Stretching zero-point energy of ClBeBr

Consider the 2 bonds of ClBeBr, leaving out all other motion: 1 is Be–Cl (1.804 Å, a = 1.5 Å⁻¹); 2 is Be–Br (1.959 Å, a = 1.4 Å⁻¹). With Δrᵢ a bond's extension and aᵢ its Morse parameter, let xᵢ = aᵢΔrᵢ ∈ ℝ, pᵢ = −i∂/∂xᵢ and yᵢ = 1 − exp(−xᵢ). Wilson's kinetic matrix and B3LYP/def2-TZVPP force constants, rounded and without couplings under 0.4%, give symmetric matrices g and f. In cm⁻¹, H = p·gp + y·fy, with

p·gp = 5.293p₁² + 4.085p₂² − 7.856p₁p₂,
y·fy = 34520y₁² + 32460y₂² + 2349y₁y₂.

Bound its lowest eigenvalue E. All claims are about this model, not about experiment.

Bounds, including any figure marked "at least" or "at most", are rounded outwards (lower ones down, upper ones up); within lower bounds, ε and d·η/2 are rounded up, and the bonds' energies down. The percentages below come from the printed numbers.

Uncoupled, each bond would be a Morse oscillator with energy √(gᵢᵢfᵢᵢ) − gᵢᵢ/4, in all 426.128 + 363.120 = 789.248. Since |2gᵢⱼpᵢpⱼ| ≤ ε(gᵢᵢpᵢ² + gⱼⱼpⱼ²) for ε = |gᵢⱼ|/√(gᵢᵢgⱼⱼ), and likewise for f, paying for the cross terms leaves the shares (0.155, 0.155) of the gᵢᵢ and (0.964, 0.964) of the fᵢᵢ. So E ≥ 165.02 + 140.6 = 305.62, and with one quantum in bond 2 the next level is at least 585.87.

Completing a square with any vector field F(x) gives p·gp ≥ div F − F·g⁻¹F. Take F = N(y − η) for a matrix N with diagonal d, so that div F = Σdᵢ(1 − yᵢ), and put η = f⁻¹d/2. What remains is a quadratic form, and

E ≥ tr N − d·η/2 whenever f − Nᵀg⁻¹N ⪰ 0.

For N = diag(180.3, 137.7) that matrix has the pivots 13100, 11.7, and E ≥ 318 − 0.37. The choice N = √(gf) makes the matrix vanish. Its trace is half the sum of the harmonic frequencies 313.8, 1061.1, which before their rounding is at least 687.44. It has d = (380.17, 307.27) and η = (0.00535, 0.00454), whose unrounded values give d·η/2 ≤ 1.72. A rounded version that passes the test exactly is N = [380.17, −176.43; −190.26, 307.27], which gives 685.72.

From above, take the product of exp(−bᵢ(1 − mᵢ)xᵢ + bᵢyᵢ), with b = (80.76, 89.14) and means ⟨y⟩ = m = (0.00601, 0.00539). Its energy is 393.53 (kinetic) + 393.53 (variances) + 2.27 (m·fm). Ritz's method multiplies it by polynomials in y. Each distance below is to the best opposite bound, 685.72 or 685.99, relative to the anharmonic correction 1.72.

method | bound | distance | time
N diagonal | ≥ 317.63 | 21400% | 30 ms
N full (4 entries) | ≥ 685.72 | 16% | 2 ms
degree 0 (1 function) | ≤ 789.4 | 6030% | 10 ms
degree 2 (6 functions) | ≤ 705.7 | 1160% | 10 ms
degree 4 (15 functions) | ≤ 690.8 | 295% | 10 ms
degree 6 (28 functions) | ≤ 687.3 | 92% | 10 ms
degree 8 (45 functions) | ≤ 686.35 | 37% | 10 ms
degree 12 (91 functions) | ≤ 686.01 | 17% | 20 ms
degree 16 (153 functions) | ≤ 685.99 | 16% | 20 ms

Temple's inequality cannot start, since 585.87 is 100 below the trial energy. So 685.72 ≤ E ≤ 685.99 for ClBeBr, and the uncoupled value is too high by at least 100.

Relative to the diagonal, bonds 1 and 2 are coupled by −0.845 in g and 0.035 in f, and their y's have correlation −0.559 in the Ritz state. Ignoring it costs at most 370 from below (N diagonal) and at most 110 from above (a product).

Gaps and ratios use the printed bounds unless stated. Intermediate decimals and uncertified values are each rounded from full precision. The final lower bound is that of the full N, kept to eight decimals.